Ground-state phase diagram of the hard-core lattice gas on the honeycomb lattice

The infinite honeycomb lattice consists of the integer points (x, y) with x − y not divisible by 3, with metric R² = x² + xy + y². Each site has an occupation n = 0 or 1, and H = Σ V nᵢnⱼ − Σ μ nᵢ, counting each pair once, with couplings labelled by symmetry class. No two particles may form a pair of class 1, 2, 3 or 4.

class | R² | example | pairs per site
1 | 1 | (1,0) to (0,1) | 3/2
2 | 3 | (2,0) to (0,1) | 3
3 | 4 | (−1,0) to (1,0) | 3/2
4 | 7 | (−2,0) to (0,1) | 3
5 | 9 | (−2,0) to (1,0) | 3
7 | 13 | (4,0) to (0,1) | 3
8 | 16 | (−2,0) to (2,0) | 3/2

Bound the ground-state energy per site, E₀, for all real V₅, V₇, V₈ and μ.

With spatial averages θ = ⟨n⟩ and P = ⟨nᵢnⱼ⟩, the energy per site is E = −μθ + 3V₅P₅ + 3V₇P₇ + (3/2)V₈P₈. An inequality that holds in every state of a small cluster can be averaged over all the cluster's symmetry images. That makes it a linear constraint on these moments in any configuration, periodic or not. Below, a, b, c, … are the values on a cluster's sites, in order, and brackets give the classes of their pairs.

On the straight row a (−2,0), b (1,0), c (2,0) [bc excluded; ab in class 5; ac in 8], the integer N = b+c−a has ⟨N⟩ = θ and ⟨N²⟩ = 3θ − 2P₅ − 2P₈, so N(N−1) ≥ 0 gives L₁ = θ − P₅ − P₈ ≥ 0.
On the 4-site cluster a (1,−1), b (1,0), c (4,0), d (0,1) [ab, ad, bd excluded; bc in 5; ac, cd in 7], N = a+b−c+d has ⟨N⟩ = 2θ and ⟨N²⟩ = 4θ − 2P₅ − 4P₇, so N(N−1) ≥ 0 gives L₂ = θ − P₅ − 2P₇ ≥ 0.
On a (2,−2), b (0,−1), c (1,−1), d (−1,0), e (1,0), f (2,0), g (−1,1), k (0,1), l (2,1), m (−2,2), o (0,2), add these lines, whose means follow the arrows:
  2l − (a + b + c + d + e + f + g + k + m + o) → −8θ
  ag + bo + cm + df − 2gl → 2P₅
  −2(dl + lm) → −4P₇
  am → P₈
  ao + fm − 2bl → 0, in a further class 6, with R² = 12
Over 26 allowed states the least sum is −1, so L₃ = 1 − 8θ + 2P₅ − 4P₇ + P₈ ≥ 0.
On a (4,−3), b (0,−2), c (2,−2), d (0,−1), e (1,−1), f (3,−1), g (−1,0), k (2,0), l (−1,1), m (2,1), o (3,1), p (0,2), r (1,2), add:
  b + o → 2θ
  cl + fp → 2P₅
  −(ab + ao + bf + co) → −4P₇
  −(bp + lo) → −2P₈
  ad + am − (bk + eo) → 0, in class 6
  ag + ar − (bm + do) → 0, in a further class 9, with R² = 19
  al + ap − (br + go) → 0, in a further class 10, with R² = 21
Over 66 allowed states the least sum is 0, so L₄ = θ + P₅ − 2P₇ − P₈ ≥ 0.
On a (2,−2), b (0,−1), c (1,−1), d (3,−1), e (−1,0), f (1,0), g (2,0), k (−1,1), l (0,1), m (2,1), o (−2,2), p (0,2), r (1,2), s (−1,3), add:
  a + d + o + s − 2(b + c + e + f + g + k + l + m + p + r) → −16θ
  2(bp + cr + eg + km) − (ak + co + dp + gs) → 4P₅
  2(ar + br + bs + de + em + mo) → 12P₇
  −4(ao + ds) → −8P₈
  2(bm + er) − (ap + cs + dk + go) → 0, in class 6
Over 51 allowed states the least sum is −2, so L₅ = 1 − 8θ + 2P₅ + 6P₇ − 4P₈ ≥ 0.
On a (0,−2), b (2,−2), c (0,−1), d (1,−1), e (3,−1), f (−2,0), g (−1,0), k (1,0), l (2,0), m (−1,1), o (0,1), p (2,1), r (−2,2), s (0,2), t (1,2), u (−1,3), add:
  2(p + t) − (a + b + d + f + k + l + m + o + r + s) → −6θ
  ao + bm + dr + fk − 2(dt + mp) → 0, in class 5
  −(cu + eg) − 2(bt + pr) − 3(ct + gp) → −12P₇
  as + br + fl → 3P₈
  al + ar + bf + bs + fs + lr − 3(cp + gt) → 0, in class 6
Over 83 allowed states the least sum is −1, so L₆ = 1 − 6θ − 12P₇ + 3P₈ ≥ 0.
On a (0,−2), b (2,−2), c (3,−2), d (5,−2), e (0,−1), f (1,−1), g (3,−1), k (4,−1), l (−1,0), m (1,0), o (2,0), p (4,0), r (−1,1), s (0,1), t (2,1), u (3,1), v (−2,2), w (0,2), β (1,2), γ (3,2), add:
  −(e + k + r + u) − 2(f + g + m + o + s + t) → −16θ
  2(ac + bd + bt + cs + fβ + gw + vβ + wγ) + br + cu + eg + ew + fk + kβ + rt + su → 24P₅
  −(bu + cr + eβ + kw) − 2(bβ + cw) → −8P₇
  −2(aw + bv + cγ + dβ) → −8P₈
  et + fu + gr + ks − 2(bw + cβ) → 0, in class 6
  2(ak + de + rγ + uv) − (aβ + bγ + cv + dw + ep + kl + lu + pr) → 0, in class 10
  ad + vγ − 2lp → 0, in a further class 11, with R² = 25
Over 229 allowed states the least sum is −2, so L₇ = 1 − 8θ + 12P₅ − 4P₇ − 4P₈ ≥ 0.
On a (2,−2), b (3,−2), c (0,−1), d (1,−1), e (3,−1), f (4,−1), g (−1,0), k (1,0), l (2,0), m (4,0), o (−1,1), p (0,1), r (2,1), s (3,1), t (−2,2), u (0,2), v (1,2), w (3,2), β (−1,3), γ (1,3), add:
  9(a + b) + 3(g + m) − 4(d + e + k + l + o + p + r + s + u + v + β + γ) → −24θ
  10(tv + uw) + 4(cu + dv + eu + fv + kγ + lβ + or + ps) + ar + bp − 3(gl + km) → 48P₅
  −3(dm + eg + gr + mp) − 9(as + av + bo + bu) → −48P₇
  4(dγ + eβ + os) − 4cf − 10(at + bw) → −12P₈
  4(ds + dβ + eo + eγ + oγ + sβ) − 3(gv + mu) − 9(au + bv) → 0, in class 6
  10(ow + st) + 4(cγ + fβ) + aγ + bβ − 3(cm + fg + gs + mo) − 9(aw + bt) → 0, in class 10
  6tw − 6gm → 0, in class 11
Over 201 allowed states the least sum is −4, so L₈ = 1 − 6θ + 12P₅ − 12P₇ − 3P₈ ≥ 0.
On a (2,−2), b (3,−2), c (0,−1), d (1,−1), e (3,−1), f (4,−1), g (−1,0), k (1,0), l (2,0), m (4,0), o (−1,1), p (0,1), r (2,1), s (3,1), t (0,2), u (1,2), v (3,2), w (−1,3), β (1,3), γ (2,3), ζ (−1,4), η (0,4), add:
  2(c + η) + o + w − 2(a + k + l + p + r + t + u + γ) → −10θ
  2(ar + lγ) − (lw + or) − 2(ce + sη) → −2P₅
  2(as + au + bt + cu + eγ + ft + gr + kγ + kη + lζ + mp + pv) → 24P₇
  −2(bv + dβ + gζ) − 3(ew + os) − 4(cf + mη) → −20P₈
  2(am + at + fγ + pγ) + bg + vζ − 2(cr + lη) − 3(eo + sw) → 0, in class 6
  2aγ − 2cη → 0, in class 11
Over 311 allowed states the least sum is −2, so L₉ = 1 − 5θ − P₅ + 12P₇ − 10P₈ ≥ 0.
On the sites of L₉, add:
  2(c + η) + o + w − 2(a + k + l + p + r + t + u + γ) → −10θ
  4(fu + km) + 2(ao + ar + bp + ct + gl + lγ + pη + rζ + tv + wγ) + bs + ev − (ce + lw + or + sη) → 26P₅
  2(au + kγ) − (bo + cw + oη + vw) − 2(cu + kη) → −4P₇
  −2(bv + dβ + gζ) − 3(ew + os) − 4(cf + mη) → −20P₈
  2(am + at + fγ + pγ) + bg + vζ − (eo + sw) − 2(cr + dw + lη + oβ) → 0, in class 6
  2aγ − 2cη → 0, in class 11
Over 311 allowed states the least sum is −2, so L₁₀ = 1 − 5θ + 13P₅ − 2P₇ − 10P₈ ≥ 0.
On the sites of L₉, add:
  g + ζ − 2(d + k + l + p + r + t + u + β) → −14θ
  3(gl + rζ) + 2(ao + bp + ce + ct + du + fu + km + kβ + pη + sη + tv + wγ) → 30P₅
  −(eg + gr + lζ + sζ) − 2(as + cw + eγ + oη) → −12P₇
  2dβ − 2(bv + cf + ew + mη + os) − 4gζ → −12P₈
  bg + vζ − (gu + kζ) → 0, in class 6
  2(cβ + dη + fw + mo) + eζ + gs − (fg + mζ) − 2(av + bγ + cζ + gη) → 0, in class 10
  fζ + gm − 2aγ → 0, in class 11
Over 311 allowed states the least sum is −2, so L₁₁ = 1 − 7θ + 15P₅ − 6P₇ − 6P₈ ≥ 0.
On the sites of L₉, add:
  3(g + ζ) − (e + o + s + w) − 4(d + k + l + p + r + t + u + β) → −30θ
  4(bp + ct + du + fu + km + kβ + pη + tv) + 3(ao + ce + gl + rζ + sη + wγ) + et + lw + or + ps → 54P₅
  −3(as + cw + eg + eγ + gr + lζ + oη + sζ) → −24P₇
  4dβ − 2(ew + os) − 4(bv + cf + mη) − 6gζ → −18P₈
  ds + dw + eo + eβ + oβ + sw − 3(gu + kζ) → 0, in class 6
  4(cβ + dη + fw + mo) + bw + ov − 3(av + bγ + cζ + fg + gη + mζ) → 0, in class 10
Over 311 allowed states the least sum is −4, so L₁₂ = 2 − 15θ + 27P₅ − 12P₇ − 9P₈ ≥ 0.

These, with the obvious P₅ ≥ 0, P₇ ≥ 0 and P₈ ≥ 0, enclose a polytope with 11 vertices. As E is linear, its least value at a vertex bounds E₀ from below.

vertex | k with Lₖ = 0 | θ | P₅ | P₇ | P₈ | E
I | 1, 2, 4 | 0 | 0 | 0 | 0 | 0
II | 1, 2, 3, 5, 6, 9 | 1/6 | 1/6 | 0 | 0 | (3V₅ − μ)/6
III | 3, 5, 7 | 1/8 | 0 | 0 | 0 | −μ/8
IV | 1, 2, 3, 4, 5, 6, 7, 8, 9, 10, 11, 12 | 1/8 | 1/24 | 1/24 | 1/12 | (V₅ + V₇ + V₈ − μ)/8
V | 7, 11, 12 | 1/10 | 0 | 1/60 | 1/30 | (V₇ + V₈ − 2μ)/20
VI | 4, 8, 11, 12 | 1/11 | 0 | 1/33 | 1/33 | (2V₇ + V₈ − 2μ)/22
VII | 2, 4, 6, 8 | 1/12 | 0 | 1/24 | 0 | (3V₇ − 2μ)/24
VIII | 4, 10, 11 | 1/12 | 0 | 1/72 | 1/18 | (V₇ + 2V₈ − 2μ)/24
IX | 3, 6, 7, 8, 12 | 1/9 | 0 | 1/36 | 0 | (3V₇ − 4μ)/36
X | 5, 7, 9, 10, 11 | 1/10 | 0 | 0 | 1/20 | (3V₈ − 4μ)/40
XI | 1, 4, 9, 10 | 1/15 | 0 | 0 | 1/15 | (3V₈ − 2μ)/30

Periodic structures realize these:
I: the empty lattice.
II: particles only at (1,0), with periods (3,0), (0,3) (6-site √3×√3 cell).
III: particles only at (1,0), with periods (2,2), (−2,4) (8-site 2×2 cell).
IV: particles only where 7x − y ≡ 1, 5 mod 24 (16-site cell).
V: particles only where 7x − y ≡ 1, 5 mod 30 (20-site cell).
VI: particles only where 4x − y ≡ 1, 17 mod 33 (22-site cell).
VII: particles only where 2x + 7y ≡ 1, 14 mod 36 (24-site cell).
VIII: particles only where 4x − y ≡ 1, 17 mod 36 (24-site cell).

No structure was found for IX, X or XI, so the bounds do not meet everywhere. At μ = 0, V₅ = 0, V₇ = 1, V₈ = −1, for example, XI and VIII give −1/10 ≤ E₀ ≤ −1/24, a gap of 35% of the range of the realized vertices' energies, −1/24 to 1/8. A structure found away from the vertices narrows this gap. A realized vertex is a ground state wherever no adjacent vertex (in brackets) is lower, for example:
VI: 11V₅ + 3V₇ + 7V₈ ≥ 3μ (IV), V₈ ≥ 9V₇ + 2μ (V), 9V₇ + 2μ ≥ 12V₈ (VII), 10V₈ + 2μ ≥ 13V₇ (VIII), 3V₇ + 18V₈ + 8μ ≤ 0 (IX).
VII: 2μ ≥ 3V₇ (I), 12V₅ ≥ 3V₇ + 2μ (II), 3V₅ + 3V₈ ≥ μ (IV), 12V₈ ≥ 9V₇ + 2μ (VI), 3V₇ + 2μ ≤ 0 (IX).
VIII: 3V₅ + 2V₇ + V₈ ≥ μ (IV), 13V₇ ≥ 10V₈ + 2μ (VI), 5V₇ + V₈ + 2μ ≤ 0 (X), 2V₈ + 2μ ≥ 5V₇ (XI).

The last table starts from the box in which each moment has its own range, and admits the Lₖ by cluster size. It counts the region's vertices and those that a structure realizes. The searches whose results were kept took 1 s, with candidate clusters and inequalities already listed.

inequalities | vertices | realized | relative volume
none | 16 | 1 | 144000
up to 3 sites | 8 | 1 | 24000
up to 4 sites | 6 | 1 | 5990
up to 11 sites | 6 | 3 | 1.68
up to 13 sites | 6 | 4 | 1.49
up to 14 sites | 7 | 4 | 1.12
up to 16 sites | 9 | 5 | 1.08
up to 20 sites | 8 | 5 | 1.04
up to 22 sites | 11 | 8 | 1.00